Periodic minorants for the fluxonium potential 0.5φ² − 10 cos φ

A Josephson junction shunted by an inductor, at zero flux, has H = 4n² + V in units of its charging energy, with V = 0.5φ² − 10 cos φ. Here n = −i d/dφ, and φ runs over the whole line. Bound the two lowest levels, E₀ and E₁.

Bounds, including those on π² and E₁ − E₀, are rounded outwards (lower ones down, upper ones up). Gaps come from the printed numbers.

Replacing the cosine by −10 leaves an oscillator of frequency √8, so E₀ ≥ −8.59 and E₁ ≥ −5.76. To do better, take a whole number M, put z = cos(φ/M), and keep the first J of the positive terms in φ² = M²[2(1 − z) + (1/3)(1 − z)² + (4/45)(1 − z)³ + …], for |φ| ≤ πM. Neumann cuts at ±πM only lower the levels, so in each parity the lesser of the inner level and the least V outside is a lower bound. With M = 3, V > 34.1 outside, as π² > 9.8, and J = 1 gives V ≥ −40z³ + 21z + 9 inside. The inner problem's lowest even and odd states ψ have the sign of a factor G, so μₜ = ∫zᵗGψ dφ are moments of a positive measure (Handy and Bessis). Write (H − E)Gh(z) = GR, with primes for d/dz. Then ∫GRψ dφ = 0 is their recursion.
For E₀, with G = 1 and μ₀ = 1:
  R = ((4/9)z² − 4/9)h″ + (4/9)zh′ + (−40z³ + 21z + 9 − E)h
  −40μₜ₊₃ + 21μₜ₊₁ + [(1/9)(4t² + 81) − E]μₜ − (4/9)t(t − 1)μₜ₋₂ = 0
  μ₃ = 0.225 − 0.025E + 0.525μ₁
  μ₄ = (85μ₁ − 9Eμ₁ + 189μ₂)/360
  μ₅ = (1381 − 189E + 3969μ₁ + 3880μ₂ − 360Eμ₂)/14400
At E = −5.7,
  h = z⁷ − 2z⁶ + 3.4z⁴ − 4.16z³ + 2.55z² − 0.926z + 0.16636
  h′ = 7z⁶ − 12z⁵ + 13.6z³ − 12.48z² + 5.1z − 0.926
  h″ = 42z⁵ − 60z⁴ + 40.8z² − 24.96z + 5.1
  R = −40z¹⁰ + 80z⁹ + 21z⁸ − (12737/90)z⁷ + 105z⁶ − (739/15)z⁵ + (22727/450)z⁴ − 30.8964z³ + 4.439z² + (63353/112500)z + 134119/750000
R is positive for −1 < z < 1. As h > 0 too, the local energy E + R/h exceeds E, and E₀ > −5.7 (Barta).
For E₁, with G = sin(φ/6) and μ₀ = 1:
  R = ((4/9)z² − 4/9)h″ + ((8/9)z + 4/9)h′ + (−40z³ + 21z + 82/9 − E)h
  −40μₜ₊₃ + 21μₜ₊₁ + [(2/9)(2t² + 2t + 41) − E]μₜ + (4/9)tμₜ₋₁ − (4/9)t(t − 1)μₜ₋₂ = 0
  μ₃ = (82 − 9E + 189μ₁)/360
  μ₄ = (4 + 90μ₁ − 9Eμ₁ + 189μ₂)/360
  μ₅ = (1402 − 189E + 4289μ₁ + 4240μ₂ − 360Eμ₂)/14400
At E = 2.4,
  h = z⁹ − 2z⁷ + 0.7z⁶ + 1.3z⁵ − 0.7z⁴ − 0.2z³ + 0.36z² − 0.23z + 0.0723
  h′ = 9z⁸ − 14z⁶ + 4.2z⁵ + 6.5z⁴ − 2.8z³ − 0.6z² + 0.72z − 0.23
  h″ = 72z⁷ − 84z⁵ + 21z⁴ + 26z³ − 8.4z² − 1.2z + 0.72
  R = −40z¹² + 101z¹⁰ + (842/45)z⁹ − 90z⁸ − 52.5z⁷ + (21079/450)z⁶ + (16271/450)z⁵ − (2782/225)z⁴ − (23717/2250)z³ + (3019/1500)z² + (18709/30000)z + 14173/225000
R is positive for −1 < z < 1, with minimum 0.0034 at z ≈ 0.852. Also h > 0, so E₁ > 2.4.

The table has the best bounds found for other M and J too, each with an exactly checked h. Diagonalization guides the choice of M, E and the highest moment, and the times leave out the lower orders run first. The gap is from E₀'s lower bound to its best upper bound, which is given below, relative to E₁ − E₀ ≈ 8.36.

M | J | highest moment in either parity | E₀ ≥ | E₁ ≥ | gap | seconds
3 | 1 | 20 | −5.5512 | 2.795 | 4.0×10⁻⁴ | 0.4
3 | 2 | 24 | −5.54798 | 2.8154 | 1.5×10⁻⁵ | 0.5
4 | 1 | 32 | −5.5498 | 2.804 | 2.3×10⁻⁴ | 0.9
4 | 3 | 32 | −5.5478526 | 2.816684 | 1.9×10⁻⁷ | 1
5 | 4 | 40 | −5.54785173 | 2.81670889 | 8.2×10⁻⁸ | 2
6 | 6 | 40 | −5.547851086 | 2.8167078 | 5.3×10⁻⁹ | 3

For M = 4 and J = 3 the potential is (−3600z⁴ − 32z³ + 3816z² − 1056z + 422)/45. Moments up to z⁴, z⁸, z¹², z¹⁶, z²⁰, z²⁴ and z³² give E₀ ≥ −10.1, −6.22, −5.635, −5.5539, −5.54815, −5.547864 and −5.5478526.

From above, a Gaussian of variance v, and φ times it, have the energies
  1/v + 0.5v − 10 exp(−0.5v)
  3/v + 1.5v − 10(1 − v) exp(−0.5v)

oscillator states of each parity | v | E₀ ≤ | E₁ ≤
1 | 0.4 | −5.487 | 3.19
4 | 0.4 | −5.54774 | 2.8203
12 | 0.7 | −5.547851042 | 2.81670937
45 | 0.6 | −5.547851042 | 2.81670937

So the best bounds put the transition energy E₁ − E₀ in [8.364559932, 8.364560456].